Bounds on ground-state correlations in the Kondo lattice model on the zigzag ladder at n = 4/5

Spin-½ electrons move on an infinite one-dimensional lattice. Each site i also has a localized spin ½, labelled i′. The bonds are of two types:
  α (first neighbours): j–(j+1), with t = 1
  β (second neighbours): j–(j+2), with t = −0.5
Each site has four bonds.

  H = −Σ_bonds t T_ij + Σ_sites J_K S_i·S_i′,

with T_ij = Σ_σ (c†_iσ c_jσ + h.c.), n_i = n_i↑ + n_i↓ and S_i the spin at i. Here J_K = 0.5. There are n = 4/5 electrons per site, and e is the ground-state energy per site. What can be proved about ⟨S_0·S_0′⟩ and ⟨d_0⟩, with d_i = n_i↑ n_i↓, and about other local means, in any ground state averaged over the translations and point symmetries of H?

Bounds and proved ranges are rounded outwards (lower ends down, upper ends up), and a tiny safety margin can shift even round values. Percentages and ratios come from the printed numbers.

Averaging also over spin rotations changes none of the means bounded here. The state's expectation values (moments) have the given density, and obey four more kinds of constraint. Minimizing and maximizing a mean over all symmetric moments that do so is a semidefinite program, whose dual certifies the range.

Positivity: ⟨O†O⟩ ≥ 0 for every O on one bond, and for all linear combinations of the following. Operators are taken from windows: those of radius 0 and 1, counted in bonds, around the sites 0 1 2 hold 3 and 7 sites. The largest supplies c_i; {b_i, S_i′ c_i}. That of radius 0 supplies S_i; {n_i, n_i², S_i S_i′}; c_i c_i; c†_i c_j; c_i c_j; ñ_i c_j; S_i c_j; c†_i c_j c_j; S_i S_j; c†_i c_j c_k; ñ_i ñ_j c_k. Here a pair i, j is a bond; a triple i, j, k is any three connected sites; ñ_i = n_i − 1; b_iσ = (2n_i,−σ − 1)c_iσ. Adjoints and all spin components are included, and an index may be primed. These involve 376 moments and give e ≥ −1.1699.

Energy: a ground state lies below every trial state. Uncorrelated sites, filled at random so as to minimize just the on-site terms, have energy −0.3. A Fermi sea among frozen local spins (a net spin of 0.40 per site) gives e ≤ −1.0813. Matrix-product states of bond dimension 16, 40 and 100 give e ≤ −1.0970, −1.1159 and −1.1221, the last with Sᶻ = 1/10 per cell. So the moments' energy is held below −1.1221.

Stationarity: ⟨[H, O]⟩ = 0 for every number-conserving O. A search among O of low degree gave eleven independent equations with no new moments, raising the bound to −1.1697.

Stability: the state is a ground state of H − μN for some chemical potential μ, so ⟨O†[H − μN, O]⟩ ≥ 0. This is imposed for linear combinations of one-site operators from the window of radius 0. Since μ is unknown, they have to conserve N. For Hermitian O it is the sum rule ⟨[O, [H, O]]⟩ ≥ 0, and with X_ij = Σ_σ (c†_iσ c_jσ + h.c.) n_i,−σ:
  O = n_0 gives 2⟨T_01⟩ − ⟨T_02⟩ ≥ 0;
  O = d_0 gives 2⟨X_01⟩ − ⟨X_02⟩ ≥ 0;
  O = Sᶻ_0 gives −(1/3)⟨S_0·S_0′⟩ + 0.5⟨T_01⟩ − 0.25⟨T_02⟩ ≥ 0.

The table has the proved ranges as constraints are added, and then as some are weakened again.
constraints | ⟨S_0·S_0′⟩ | ⟨d_0⟩ | seconds
single bonds and energy | −0.576 to 0.194 | 0.003 to 0.377 | 0.1
positivity and energy | −0.422 to −0.045 | 0.047 to 0.202 | 1
+ stationarity | −0.389 to −0.046 | 0.064 to 0.194 | 1
+ stability | −0.389 to −0.047 | 0.064 to 0.194 | 1
all four, with the mean-field ceiling −1.0813 | −0.424 to −0.025 | 0.048 to 0.223 | 1
no energy ceiling | −0.517 to 0.001 | 0.000 to 0.401 | 1
no energy ceiling and no stability | −0.519 to 0.201 | 0.000 to 0.401 | 0.8
For ⟨S_0·S_0′⟩, stationarity narrows the range by 9.0%. With no ceiling it is 1.5 times as wide, and there stability cuts 28% of the range. For ⟨d_0⟩, stationarity narrows the range by 16%. With no ceiling it is 3.1 times as wide.

With all constraints, and P_ij = c†_i↑ c†_i↓ c_j↓ c_j↑ + h.c., the proved ranges are these, beside uncertified values.
mean | bonds apart | proved range | best trial state | mean field
⟨d_0⟩ | 0 | 0.064 to 0.194 | 0.126 | 0.149
⟨T_01⟩ | 1 | 0.610 to 1.132 | 0.898 | 0.956
⟨T_02⟩ | 1 | −0.796 to 0.194 | −0.209 | −0.199
⟨S_0·S_0′⟩ | 0 | −0.389 to −0.047 | −0.240 | −0.052
⟨S_0·S_2⟩ | 1 | −0.189 to 0.097 | −0.006 | 0.008
⟨S_0′·S_1′⟩ | 1 | −0.494 to 0.250 | −0.051 | 0.250
⟨S_0·S_1⟩ | 1 | −0.156 to 0.036 | −0.066 | −0.072
⟨S_0′·S_2′⟩ | 1 | −0.736 to 0.250 | −0.036 | 0.250
⟨n_0 n_2⟩ | 1 | 0.358 to 0.867 | 0.620 | 0.631
⟨n_0 n_1⟩ | 1 | 0.373 to 0.702 | 0.512 | 0.513
⟨P_02⟩ | 1 | −0.215 to 0.238 | 0.006 | 0.001
⟨P_01⟩ | 1 | −0.054 to 0.231 | 0.085 | 0.102

The sign of the spin correlation is antiferromagnetic for ⟨S_0·S_0′⟩, and left open for ⟨S_0·S_2⟩, ⟨S_0′·S_1′⟩, ⟨S_0·S_1⟩ and ⟨S_0′·S_2′⟩. The ranges exclude none of the mean-field values. The energy itself is known to 5.8% of the 0.8221 gained over the uncorrelated sites: −1.1697 ≤ e ≤ −1.1221.